A strict-correlation bound on the ground state of three electrons hopping on 5 sites of a square lattice

A finite lattice model has three spin-polarized electrons, at most one per site. The sites are A (0,0), B (1,0), C (0,1), D (1,1), E (0,2):

  A B
  C D
  E

The softened Coulomb pair energy 120/(r + 2) is rounded to w = 40, 35, 30, 28 at squared distances r² = 1, 2, 4, 5. A uniform field, adding 2 per unit of the first coordinate, gives the rounded site energies v = A 0, B 2, C 0, D 2, E 0. With n_i counting the particles on site i, the Hamiltonian is Ĥ = T + Σ v_i n_i + W, where W is the total repulsion and T hops with amplitude −t = −15 along the bonds AB, AC, BD, CD, CE. E₀ is its lowest eigenvalue.

Bounds are rounded outwards (lower ones down, upper ones up). Gaps come from the printed numbers.

The pair energies are
   B  C  D  E
A 40 40 35 30
B    35 40 28
C       40 40
D          35

Upper bounds. Without hopping, the best configuration (list of occupied sites) is ABE, with repulsion 40 + 30 + 28 = 98 and site energy 2, so E₀ ≤ 100. A trial vector from diagonalizing 10 states gives E₀ ≤ 66.871, with ⟨n⟩ = A 0.82, B 0.42, C 0.32, D 0.70, E 0.75 (rounding makes them total 3.01). Gaps are relative to the 33.129 that hopping gains.

Lower bounds. For any potential u, Ĥ = (T + Σ (v_i + u_i) n_i) + (W − Σ u_i n_i). The first part describes free fermions, and is at least the sum of its lowest filled levels, which are rounded down here. The second is classical, and is at least its minimum over the 10 configurations.
1. Take u = 0. The filled levels sum to −31.261 − 9.250 + 1.002 = −39.509. The classical minimum is 98, at ABE. So E₀ ≥ 58.491 (gap 25%).
2. Take u = −v, which leaves bare hopping. The filled levels sum to −32.037 − 9.933 + 0.000 = −41.970. The classical minimum is 98 + 2 = 100, at ABE. So E₀ ≥ 58.030 (gap 27%).
3. Take the mean field of the trial occupations, Σ_{j≠i} w_ij ⟨n_j⟩, rounded and shifted: u = (3, 19, 32, 11, 0). The filled levels sum to −17.216 − 2.864 + 8.546 = −11.534. The classical minimum is 103 − 51 = 52, at BCE. So E₀ ≥ 40.466 (gap 80%).
4. Maximize over u, which is Kohn–Sham theory with the strictly correlated functional, and round: u = (10, 10, 15, 12, 0). The filled levels sum to −20.430 − 4.039 + 12.000 = −12.469. The classical minimum is 98 − 20 = 78, at ABE (tied with ACD, ADE, BCD and BCE). So E₀ ≥ 65.531 (gap 4.0%).

Before u is rounded, mixtures of the free ground states and of the classical minima share one density, A 0.79, B 0.40, C 0.33, D 0.71, E 0.76 (uncertified; rounding makes them total 2.99). The determinant of the filled levels is itself a trial state, with energy at most 67.1. The gap of 1.340 has two sources: the trial vector lies 0.143 above step 4's sum of levels and 1.197 above its classical minimum. Eight of the vector's likeliest configurations are
configuration | repulsion W | Σu | W − Σu above its minimum | probability
ADE | 35 + 30 + 35 = 100 | 22 | 0 | 0.389
ABE | 40 + 30 + 28 = 98 | 20 | 0 | 0.185
ACD | 40 + 35 + 40 = 115 | 37 | 0 | 0.112
BDE | 40 + 28 + 35 = 103 | 22 | 3 | 0.087
ABC | 40 + 40 + 35 = 115 | 35 | 2 | 0.074
BCD | 35 + 40 + 40 = 115 | 37 | 0 | 0.049
CDE | 40 + 40 + 35 = 115 | 27 | 10 | 0.041
ACE | 40 + 30 + 40 = 110 | 25 | 7 | 0.039

Changing the hopping, with u optimized anew and each gap relative to that hopping's gain:
t | E₀ ≥, with u = 0 | E₀ ≥, best u | E₀ ≤ | gap
1 | 97.0 | 99.3032 | 99.3476 | 6.8%
2 | 94.6 | 97.690 | 97.928 | 11%
8 | 78.0 | 83.86 | 85.01 | 7.7%
15 | 58.4 | 65.531 | 66.871 | 4.0%
20 | 44.5 | 51.99 | 53.37 | 3.0%
80 | −123.4 | −114.74 | −113.34 | 0.66%